Ground-state bootstrap of a Kerr oscillator with three-photon driving

A bosonic mode a has, with no cut-off on the number of quanta,
  H = a†²a² − a†a + (a†³ + a³) − 0.25(a†²a + a†a²).
Bound its lowest eigenvalue E₀ on both sides.

Bounds, including derived ones, are rounded outwards (lower ones down, upper ones up). Widths and growth factors come from the printed numbers, and keep two significant digits.

Means are taken in a ground state, averaged over complex conjugation, so they are real. The equation of motion is
  [a, H] = 2a†a² + 3a†² − 0.5a†a − 0.25a² − a
For y(m, n) = ⟨a†ᵐaⁿ⟩, stationarity is the recursion
  2(m − n) y(m + 1, n + 1) − 3n y(m + 2, n − 1) − 0.25(m − 2n) y(m + 1, n) − 0.25(2m − n) y(m, n + 1) + 3m y(m − 1, n + 2) + (m − n)(m + n − 2) y(m, n) − 3n(n − 1) y(m + 1, n − 2) + 0.25n(n − 1) y(m, n − 1) − 0.25m(m − 1) y(m − 1, n) + 3m(m − 1) y(m − 2, n + 1) − n(n − 2)(n − 1) y(m, n − 3) + m(m − 2)(m − 1) y(m − 3, n) = 0
Some of its first cases, as ⟨[O, H]⟩ = 0, are
  O = a: 2⟨a†a²⟩ + 2.75⟨a²⟩ − 0.5⟨a†a⟩ − ⟨a⟩ = 0
  O = a²: 4⟨a†a³⟩ − 0.5⟨a³⟩ + 5⟨a†a²⟩ + 5.5⟨a⟩ = 0
  O = a†a²: 2⟨a†²a³⟩ − 3⟨a⁴⟩ + 6⟨a†a³⟩ − 0.75⟨a†²a²⟩ + ⟨a†a²⟩ + 6⟨a²⟩ − 0.5⟨a†a⟩ = 0
  O = a³: 6⟨a†a⁴⟩ − 0.75⟨a⁴⟩ − 1.5⟨a†a³⟩ + 9⟨a†²a²⟩ + 3⟨a³⟩ − 1.5⟨a²⟩ + 18⟨a†a⟩ + 6 = 0
No operator lowers the ground energy, so ⟨O†[H, O]⟩ ≥ 0:
  O = a: −2⟨a†²a²⟩ − 3⟨a³⟩ + 0.75⟨a†a²⟩ + ⟨a†a⟩ ≥ 0
  O = a†: 2⟨a†²a²⟩ + 3⟨a³⟩ − 0.75⟨a†a²⟩ + 3⟨a†a⟩ − ⟨a⟩ − 1 ≥ 0
  O = a†a: −9⟨a³⟩ + 0.25⟨a†a²⟩ ≥ 0
  O = a²: −4⟨a†³a³⟩ − 6⟨a†a⁴⟩ + 1.5⟨a†²a³⟩ − 6⟨a³⟩ + 0.5⟨a†a²⟩ ≥ 0
  O = a†²: 4⟨a†³a³⟩ + 6⟨a†a⁴⟩ − 1.5⟨a†²a³⟩ + 24⟨a†²a²⟩ + 18⟨a³⟩ − 7.5⟨a†a²⟩ + 24⟨a†a⟩ − 6⟨a⟩ ≥ 0

For a short certificate, H equals −9.2 + v†Gv, where the positive pivots of G's Gaussian elimination show that it is a sum of squares:
  v = (a², a†a, a, a†, 1), G = [0.695, 0, −0.334, 1, 0.466; 0, 0.305, 0.068, 0.016, −1.48; −0.334, 0.068, 0.195, −0.466, −0.582; 1, 0.016, −0.466, 1.46, 0.566; 0.466, −1.48, −0.582, 0.566, 7.74], pivots ≈ 0.70, 0.31, 0.019, 0.014, 0.20
So E₀ ≥ −9.2.

By themselves, squares O†O with O above degree 2 add nothing, since their leading terms can't cancel. They count in the rows that impose both ⟨O†O⟩ ≥ 0 and ⟨O†[H, O]⟩ ≥ 0. The table has the least and greatest ⟨H⟩ that the constraints allow, for all O up to a degree, from exactly checked semidefinite duals. The width between them is relative to 0.517, the best upper bound's gain over the best coherent state, whose energy is about −6.065.

constraints | free moments | lower | upper | width | seconds
squares only | 8 | −8.378 | none | — | 0.02
both, degree 2 | 8 | −8.378 | −1.040 | 14 | 0.04
both, degree 3 | 11 | −7.062 | −1.867 | 10 | 0.07
both, degree 4 | 14 | −6.5844 | −5.209 | 2.7 | 0.1
both, degree 5 | 17 | −6.58191368 | −6.554 | 0.054 | 0.2
both, degree 6 | 20 | −6.581913007 | −6.581912930 | 1.5×10⁻⁷ | 0.6

A trial state with 70 oscillator states gives E₀ ≤ −6.581913006. With constraints left out at degree 5, each bound's distance from the opposite end of the best interval, [−6.581913007, −6.581913006], grows by the factor in brackets:

restriction | lower | upper
O above degree 2 only annihilates | −7.269 (×1.0×10⁶) | −2.448 (×150)
O above degree 2 has at most one creation operator | −6.596 (×21000) | −4.797 (×64)
⟨O†[H, O]⟩ ≥ 0 only to degree 4, stationarity kept | −6.581934 (×31) | −6.459 (×4.4)
⟨O†O⟩ only to degree 4 | −6.581948 (×52) | −6.416 (×5.9)

With ⟨H⟩ at most the trial state's energy, the constraints bound other means, beside uncertified values.

mean of | certified at degree 5 | an optimum with squares only
a†a | [3.61304, 3.61305] | 4.31
a†²a² | [14.35656, 14.35659] | 15.43
a† + a | [2.00142, 2.00143] | 1.64
a†² + a² | [−3.35729, −3.35727] | −2.58

The best coherent state, rounded to a = 1 + 1.7i, gives E₀ ≤ −6.042. The ratio ⟨a†²a²⟩/⟨a†a⟩² is in [1.0997, 1.0998], so the quanta are bunched. The variance of a + a† is in [0.8630, 0.8632], below the vacuum's 1.